Two unequal rooms joined by two doors

The hard box 0 < x < 8, 0 < y < 6 has a thin hard wall at x = 5, open for 0 < y < 2 and 3 < y < 4. Bound the lowest levels of the continuum −∇².

Bounds, including those on the lowest level's shift, are rounded outwards (lower ones down, upper ones up). Gaps, percentages and the shift come from the printed numbers.

Without the wall, the first levels are 25π²/576 = 0.4284 and 13π²/144 = 0.8910. With the doors shut, the first is 61π²/900 = 0.66894. At energy E, the mode sin qy with q = mπ/6 has κ = √(q² − E), and with unit value at the wall and zero at both ends, its slope drops there by D = κ(coth 5κ + coth 3κ).

Weinstein's method lowers the levels by relaxing ψ = 0 on the wall to the single condition ∫gψ dy = 0. Take g = 6 on (2, 2.25), 3 on (2.25, 2.75), 6 on (2.75, 3), 6 on (4, 4.25) and 1 on (4.25, 6), so that G = ∫g sin qy dy = [6 cos(2q) − 3 cos(9q/4) + 3 cos(11q/4) − 6 cos(3q) + 6 cos(4q) − 5 cos(17q/4) − cos(6q)]/q. At E = 0.641:

m | κ | D | G | G²/D ≤
1 | 0.605677i | −5.479 | 6.278 | −7.193
2 | 0.6750 | 1.376 | −0.461 | 0.155
3 | 1.3514 | 2.704 | −1.271 | 0.598
4 | 1.9353 | 3.871 | −2.899 | 2.172
5 | 2.4926 | 4.985 | −0.228 | 0.011
6 | 3.038 | 6.076 | 2.9354 | 1.419
7 | 3.5767 | 7.153 | 1.289 | 0.233
8 | 4.1116 | 8.223 | −2.626 | 0.839
9 | 4.644 | 9.288 | 0.638 | 0.044
10 | 5.174 | 10.35 | 0.178 | 0.004

The later terms add at most 1.478, for a total of at most −0.24. A negative total means that the constraint removes the one level below E, so λ₁ ≥ 0.641. From above, let ψ solve −∇²ψ = Eψ in each room. Across the doors it is piecewise linear, with 0 at the ends and 5 at 1, 6 at 1.5 and 6 at 3.5. Its transform is F = [3 sin(q) + 14 sin(3q/2) − 12 sin(2q) − 12 sin(3q) + 24 sin(7q/2) − 12 sin(4q)]/q². At E = 0.651:

m | κ | D | F | F²D ≤
1 | 0.613876i | −8.657 | 6.555 | −371.9
2 | 0.66755 | 1.362 | 4.193 | 24.0
3 | 1.3477 | 2.696 | 3.213 | 27.9
4 | 1.933 | 3.866 | 5.331 | 109.9
5 | 2.4906 | 4.981 | 0.962 | 4.7
6 | 3.036 | 6.072 | −3.850 | 90.1
7 | 3.5753 | 7.151 | −1.040 | 7.8
8 | 4.1103 | 8.221 | 1.037 | 8.9
9 | 4.643 | 9.286 | −0.994 | 9.2
10 | 5.173 | 10.35 | −0.022 | 0.1

The later terms add at most 83.8, for a total of at most −5.5. This has the sign of ∫|∇ψ|² − Eψ², so λ₁ ≤ 0.651. With several functions of each kind the sums become matrices, whose negative eigenvalues count the levels. The first row below starts afresh, with a constant g on each piece of wall and a single hat function in each door, and later rows subdivide these, most finely near the wall's tips.

functions g, ψ | λ₁ | λ₂ | λ₃ | λ₄ | λ₁'s gap/shift | time
2, 2 | 0.634 to 0.654 | 1.208 to 1.289 | 1.423 to 1.465 | 1.751 to 1.791 | 85% | 70 ms
8, 6 | 0.6431 to 0.6479 | 1.238 to 1.260 | 1.452 to 1.458 | 1.763 to 1.774 | 20% | 0.1 s
15, 13 | 0.6447 to 0.6460 | 1.245 to 1.251 | 1.454 to 1.456 | 1.766 to 1.770 | 5.5% | 0.2 s
32, 30 | 0.645314 to 0.645411 | 1.247 to 1.249 | 1.454 to 1.456 | 1.767 to 1.768 | 0.41% | 0.3 s

The shift of λ₁ from the shut room is 0.02352 to 0.02363, and the table divides by the first. That is 9.8% of what removing the wall would give, with 50% of it open.